The second electron miniband of a nonpolar GaN/AlGaN superlattice with three layers in 5.6 nm

At zero in-plane momentum, an electron's envelope u(z) has H = −(d/dz) p (d/dz) + V, with p = (38.1/m) meV nm² for a relative mass m. These model layers repeat without end:

layer | material | d (nm) | V (meV) | m
1 | Al0.25Ga0.75N | 0.8 | 400 | 0.23
2 | GaN | 4 | 0 | 0.2
3 | Al0.1Ga0.9N | 0.8 | 160 | 0.21

Enclose miniband 2 for all Bloch vectors, in meV.

All bounds are rounded outwards (lower ones down, upper ones up). Widths, gaps and percentages come from the printed bounds.

A free (Neumann) cut lets u jump, so it can only lower the levels. A hard (Dirichlet) one forces u = 0, and can only raise them. Neither leaves any dependence on the Bloch vector. Cutting all three interfaces leaves boxes with levels V + p(jπ/d)², from j = 0 if free and j = 1 if hard. Here p ≈ 165.652, 190.50, 181.43 and pπ²/d² ≈ 2554.6, 117.51, 2797.9. Rounded outwards, the free levels start 0, 117, 160 and the hard ones 118, 471, 1058.

Each level is certified by a count. A layer's solution with end values u and w gives ⟨H − E⟩ = a(u² + w²) − 2buw, where q = √(|E − V|/p), a = pq cot qd and b = pq/sin qd (hyperbolic if E < V). Adding these forms gives an exact Schur complement, a cyclic matrix in which neighbouring interfaces couple by −b (the last by +b if u is antiperiodic). So the levels below E number Σ ⌊qd/π⌋, over layers with E > V, plus that matrix's negative pivots (Wittrick–Williams).

By Floquet theory the bottom of miniband 2 is the second antiperiodic level. At E = 176.8, with p and q unrounded in the later columns:

layer | E − V | q | qd | a | b
1 | −223.2 | 1.1608 | 0.929 | 263.42 | 180.05
2 | 176.8 | 0.9634 | 3.853 | 212.70 | −280.93
3 | 16.8 | 0.3043 | 0.243 | 222.29 | 229.04

From the interface before layer 1, the diagonal is 485.71, 476.12, 434.99 and the corner entry 229.04. These rounded entries have pivots 486, 409, 0.062, of the same signs as the exact ones, so the count is 1 + 0 = 1 and the bottom is above 176.8.

The top of miniband 2 is the second periodic level. At E = 258.4:

layer | E − V | q | qd | a | b
1 | −141.6 | 0.9246 | 0.740 | 243.52 | 189.32
2 | 258.4 | 1.1647 | 4.659 | 11.94 | −222.19
3 | 98.4 | 0.7365 | 0.589 | 199.92 | 240.46

From the interface before layer 1, the diagonal is 443.44, 255.46, 211.86 and the corner entry −240.46. These rounded entries have pivots 443, 175, −0.35, of the same signs as the exact ones, so the count is 1 + 1 = 2 and the top is below 258.4.

Bisecting on the same count gives the levels for each choice of cut:

cut at | bottom ≥ | top ≤ | excess over the last row's width | time
every interface | 117 | 471 | 334% | –
middle of layer 1 only | 175.9 | 261.3 | 4.8% | 49 ms on average
middle of layer 2 only | 66 | 266 | 145% | –
middle of layer 3 only | 170 | 285 | 41% | –
no cut | 176.81 | 258.31 | – | 55 ms

With no cut, the bottom is also at most 176.82 and the top at least 258.30, so the width lies in [81.48, 81.50]. Miniband 1 ends in [65.04, 65.05], so the gap below lies in [111.76, 111.78]. Miniband 3 starts in [378.74, 378.75], so the gap above lies in [120.43, 120.45].